He⁺ in a harmonic wire, m = 2, odd in z: bounding the mean square of z from both sides by a moment bootstrap

An electron moves at distance r from a charge 2 fixed at the origin, and at distance ρ from the z axis. A harmonic trap centred on the origin has frequency 0 along z and 1 across. E is the lowest level with angular momentum 2 about the z axis that is odd in z. In atomic units
  H = −∇²/2 + V, with V = ρ²/2 − 2/r.
Take it as known from a trial state that E ≤ 2.41393. The trial state's other means are not bounds, however. The task is to bound the mean square of z in the exact state, without a basis set.

The configurations are 0 ≤ ρ ≤ r. The lowest state is unique and has no nodes beyond those that its symmetry forces, so it is χ times a function of r and ρ, where χ = (x + iy)²z. As ∇²χ = 0, ∇²(χf) = χΔf, where Δf = ∇²f + 2∇χ·∇f/χ. Then
  |∇r|² = 1, |∇ρ|² = 1, ∇r·∇ρ = ρ/r, Δr = 8/r, Δρ = 5/ρ.
The quantity to bound is the mean of O = r² − ρ². In the trial state, which comes from a large variational calculation, this mean is about 5.5 (computed).

Let ψ be the lowest state, ⟨X⟩ the mean of X with weight |ψ|², and g = ∇ ln(ψ/χ). For any function f, ⟨f(H − E)⟩ = 0, which after integrating by parts reads
  ⟨f|g|²/2 + f(V − E) − Δf/4⟩ = 0.
For any vector field Y, integrating by parts gives
  ⟨Y·g + div Y/2⟩ = 0,
where div includes the weight |χ|², so that div(h∇v) = ∇h·∇v + hΔv. Here Y and ∇f must stay bounded near the charges, have no jumps, and grow at most like a power, so that no boundary term is left. The bootstrap keeps a few of these identities, forgets that they come from a wave function, and allows any probability distribution of the configuration and of g that satisfies them. The bound is the most extreme mean of any allowed distribution. An identity that this distribution already satisfies can't improve it alone. One that it violates may not either, if other distributions tie with it. To prove a bound, add the identities with multipliers, so that f and Y become sums, and κ multiplies the virial theorem, ⟨|g|²/2 − V′/2⟩ = 0, where V′ is the derivative of V with respect to a dilation, which multiplies each term by its degree in length. Completing the square in g gives
  ⟨f(V − E) − κV′/2 − Δf/4 + div Y/2 − |Y|²/(2(f + κ))⟩ ≤ 0, provided that f ≥ 0 and f + κ ≥ 0.
As f ≥ 0, this stays true with E raised to 2.41393. Call the function in these brackets U. Then if O + U ≥ C everywhere, ⟨O⟩ ≥ C, and if O − U ≤ C everywhere, ⟨O⟩ ≤ C. “Proved” means that this was verified rigorously for all configurations by Bernstein subdivision. Proved bounds are rounded outwards. Limits are for ε → 0⁺, and a vanishing probability can still add to a mean that is large there. The distributions are rounded, so they meet even the kept identities only to within about 3% of their terms.

Each round scans a list of 17 simple identities for single additions, taking each f with its matching Y. It also looks for groups, by adding all the identities up to some degree and, if they gain, dropping the least useful in turn. It sets aside additions that gain too little, are numerically doubtful, or would bring more than 6 new identities or 14 in all. Of the rest it keeps the one with the largest estimate of ln(old gap/new gap)/(n + 1), even if another has a better bound. Here n is the number of identities added, and the gap is to the trial state's mean of O. Any other additions shown are picked afterwards, and only if their bounds are worse and don't nearly tie. The tests on the distributions also come afterwards, and play no part in the choice.

First the lower bound. Start with (1) and (2):
  (1) f = 1: ⟨|g|²⟩/2 + ⟨ρ²⟩/2 − 2⟨1/r⟩ − E = 0.
  (2) Y = ∇r: ⟨∇r·g⟩ + 4⟨1/r⟩ = 0.
With f = 2 and Y = 4∇r, ⟨O⟩ ≥ 1 is proved.

Round 1. Some of the candidate identities:
  (3) f = r: ⟨r|g|²⟩/2 − 2⟨1/r⟩ − 2 + ⟨rρ²⟩/2 − E⟨r⟩ = 0.
  (4) Y = r∇r: ⟨r∇r·g⟩ + 9/2 = 0.
  (5) Y = ρ∇ρ: ⟨ρ∇ρ·g⟩ + 3 = 0.
  (6) The virial theorem, from ⟨[H, G]⟩ = 0 for the generator G of dilations: ⟨|g|²⟩/2 − ⟨1/r⟩ − ⟨ρ²⟩/2 = 0.
  (7) f = r²: ⟨r²|g|²⟩/2 − 9/2 − 2⟨r⟩ + ⟨r²ρ²⟩/2 − E⟨r²⟩ = 0.
  (8) Y = r²∇r: ⟨r²∇r·g⟩ + 5⟨r⟩ = 0.
Adding identities to those kept so far would give (computed):
  (6): ⟨O⟩ ≥ 1.2
  (3), (4) and (5): ⟨O⟩ ≥ 2.7
  (7) and (8): ⟨O⟩ ≥ 1.4
  (5): ⟨O⟩ ≥ 1.2
Keep (3), (4) and (5). Leaving one of them out would give, for example (computed):
  (3) and (4) alone: ⟨O⟩ ≥ 2.0
  (3) and (5) alone: ⟨O⟩ ≥ 1.2
With f = 8.8 and Y = (4.5 + 3.6r)∇r + 4ρ∇ρ, ⟨O⟩ ≥ 2.6 is proved.

Round 2. Some of the candidate identities:
  (9) f = r³: ⟨r³|g|²⟩/2 − 15⟨r⟩/2 − 2⟨r²⟩ + ⟨r³ρ²⟩/2 − E⟨r³⟩ = 0.
  (10) Y = r³∇r: ⟨r³∇r·g⟩ + 11⟨r²⟩/2 = 0.
  (11) f = ρ²: ⟨ρ²|g|²⟩/2 − 3 − 2⟨ρ²/r⟩ + ⟨ρ⁴⟩/2 − E⟨ρ²⟩ = 0.
  (12) Y = ρ²∇r: ⟨ρ²∇r·g⟩ + 5⟨ρ²/r⟩ = 0.
Adding identities to those kept so far would give (computed):
  (7) and (8): ⟨O⟩ ≥ 3.86
  (6): ⟨O⟩ ≥ 2.82
  (9) and (10): no gain (meaning under about 1% of what is left to gain)
  (11) and (12): ⟨O⟩ ≥ 3.33
Keep (7) and (8). With f = 34.64 − 4r + 0.39r² and Y = (19.4 + 5r − 0.2r²)∇r + 16.5ρ∇ρ, ⟨O⟩ ≥ 3.77 is proved.
The allowed distribution with the smallest ⟨O⟩ is about this one (computed), which no wave function has:
  probability 0.46 at r = 1.64, ρ = 1.64 (perpendicular to the axis), with g = −0.929∇r − 0.929∇ρ
  probability 0.41 at r = 2.95, ρ = 0 (along the axis), with g = −1.24∇r
  probability 0.13 at r = 3.4, ρ = 3.4 (perpendicular to the axis), with g = −1.33∇r − 2.2∇ρ
  probability 0.32ε² at r = 1/ε, ρ = 0 (far away, along the axis), with g = 0.513∇r

Round 3. Some of the candidate identities, tested on this distribution with E = 2.41393:
  (6) as above.
    Here the left side is 1.92 − 0.46 − 1.37 ≈ 0.09.
  (13) Y = rρ∇ρ: ⟨rρ∇ρ·g⟩ + 3⟨r⟩ + ⟨ρ²/r⟩/2 = 0.
    Here the left side is −7.60 + 7.22 + 0.60 ≈ 0.22.
  (14) f = rρ²: ⟨rρ²|g|²⟩/2 − 3⟨r⟩ − 3⟨ρ²/r⟩ − 2⟨ρ²⟩ + ⟨rρ⁴⟩/2 − E⟨rρ²⟩ = 0.
    Here the left side is 35.3 − 7.2 − 3.6 − 5.5 + 32.3 − 17.2 ≈ 34.1.
  (15) Y = rρ²∇r: ⟨rρ²∇r·g⟩ + 11⟨ρ²⟩/2 = 0.
    Here the left side is −21.8 + 15.1 ≈ −6.7.
Adding identities to those kept so far would give (computed):
  (6): ⟨O⟩ ≥ 3.90
  (13): ⟨O⟩ ≥ 3.97
  (14) and (15): ⟨O⟩ ≥ 3.92
  (6) and (13): ⟨O⟩ ≥ 4.29
Keep (6) and (13). With f = 52.41 + 18.5r + 0.2r², Y = (38 + 26.6r + 0.4r²)∇r + (18.6ρ + 20rρ)∇ρ and κ = 6, ⟨O⟩ ≥ 4.27 is proved.
One more round was tried, but did not end in a better proved bound.

Now the upper bound. Start with (1) and (2).
No bound is found with these alone, so the search first adds (7), (8) and (16):
  (16) Y = r²ρ∇ρ: ⟨r²ρ∇ρ·g⟩ + 3⟨r²⟩ + ⟨ρ²⟩ = 0.
With f = 0.65 + 3.49r² and Y = (5 + 1.8r²)∇r + 3.3r²ρ∇ρ, ⟨O⟩ ≤ 7.8 is proved.
The allowed distribution with the largest ⟨O⟩ is about this one (computed), which no wave function has:
  probability 0.78 at r = 2.8, ρ = 0.1 (at 2° to the axis), with g = −0.682∇r − 0.092∇ρ
  probability 0.22 at r = 3.4, ρ = 3.4 (perpendicular to the axis), with g = −0.63∇r − 3.16∇ρ
  probability 1.6ε² at r = 1/ε, ρ = 0 (far away, along the axis), with g = −0.516∇r

Round 1. Some of the candidate identities, tested on this distribution with E = 2.41393:
  (5) as above.
    Here the left side is −2.84 + 3.00 ≈ 0.16.
  (3) as above.
    Here the left side is 5.89 − 0.69 − 2.00 + 4.33 − 7.08 ≈ 0.45.
  (4) as above.
    Here the left side is −4.33 + 4.50 ≈ 0.17.
  (6) as above.
    Here the left side is 1.77 − 0.34 − 1.28 ≈ 0.15.
Adding identities to those kept so far would give (computed):
  (3) and (4): ⟨O⟩ ≤ 7.01
  (5): ⟨O⟩ ≤ 7.25
  (6): ⟨O⟩ ≤ 7.54
  (3), (4), (5) and (6): ⟨O⟩ ≤ 5.64
Keep (3), (4), (5) and (6). Leaving one of them out would give, for example (computed):
  (3), (4) and (5) alone: ⟨O⟩ ≤ 6.38
  (3), (5) and (6) alone: ⟨O⟩ ≤ 6.53
With f = 0.055 + 4.3r + 5.444r², Y = (3.98 + 4.5r + 4.73r²)∇r + (2.6ρ + 5.4r²ρ)∇ρ and κ = 6, ⟨O⟩ ≤ 5.642 is proved.
The allowed distribution with the largest ⟨O⟩ is about this one (computed), which no wave function has:
  probability 0.51 at r = 3.25, ρ = 0.21 (at 4° to the axis), with g = −0.884∇r − 0.16∇ρ
  probability 0.32 at r = 1.57, ρ = 1.57 (perpendicular to the axis), with g = −0.866∇r − 0.953∇ρ
  probability 0.17 at r = 3.5, ρ = 3.5 (perpendicular to the axis), with g = −0.885∇r − 2.74∇ρ
  probability 0.16ε² at r = 1/ε, ρ = 0 (far away, along the axis), with g = −0.869∇r

Round 2. Some of the candidate identities, tested on this distribution with E = 2.41393:
  (17) Y = ρ³∇ρ: ⟨ρ³∇ρ·g⟩ + 4⟨ρ²⟩ = 0.
    Here the left side is −28.7 + 11.6 ≈ −17.1.
  (13) as above.
    Here the left side is −9.06 + 8.26 + 0.55 ≈ −0.25.
  (12) as above.
    Here the left side is −9.00 + 5.52 ≈ −3.48.
Adding identities to those kept so far would give (computed):
  (17): ⟨O⟩ ≤ 5.635
  (13): ⟨O⟩ ≤ 5.589
  (12): ⟨O⟩ ≤ 5.636
Keep (13). With f = 0.003 + 6.66r + 5.2137r², Y = (4.914 + 6.2r + 4.617r²)∇r + (1.72ρ + 2.1rρ + 5.21r²ρ)∇ρ and κ = 6.3, ⟨O⟩ ≤ 5.593 is proved.
The allowed distribution with the largest ⟨O⟩ is about this one (computed), which no wave function has:
  probability 0.555 at r = 3, ρ = 0 (along the axis), with g = −0.889∇r
  probability 0.34 at r = 2.2, ρ = 2.2 (perpendicular to the axis), with g = −0.885∇r − 1.5∇ρ
  probability 0.073 at r = 4, ρ = 4 (perpendicular to the axis), with g = −0.89∇r − 3.21∇ρ
  probability 0.032 at r = 0.6, ρ = 0.6 (perpendicular to the axis), with g = −0.846∇r − 0.24∇ρ
  probability 0.46ε² at r = 1/ε, ρ = 0 (far away, along the axis), with g = −0.886∇r

Round 3. Some of the candidate identities, tested on this distribution with E = 2.41393:
  (11) as above.
    Here the left side is 14.5 − 3.0 − 2.1 + 13.3 − 6.8 ≈ 15.9.
  (12) as above.
    Here the left side is −8.73 + 5.30 ≈ −3.43.
  (17) as above.
    Here the left side is −27.8 + 11.3 ≈ −16.5.
  (15) as above.
    Here the left side is −27.8 + 15.5 ≈ −12.3.
Adding identities to those kept so far would give (computed):
  (11), (12) and (17): ⟨O⟩ ≤ 5.556
  (15): no gain
  (12): no gain
Keep (11), (12) and (17). Leaving one of them out would give, for example (computed):
  (11) and (12) alone: no gain
  (11) and (17) alone: no gain
With f = 0.005 + 1.58r + 5.8716r² − 0.95ρ², Y = (2.333 + 0.7r + 5.348r² + 0.34ρ²)∇r + (5.85ρ − 3.7rρ + 5.87r²ρ − ρ³)∇ρ and κ = 5, ⟨O⟩ ≤ 5.558 is proved.
One more round was tried, but did not end in a better proved bound.

Together, 4.27 ≤ ⟨O⟩ ≤ 5.558.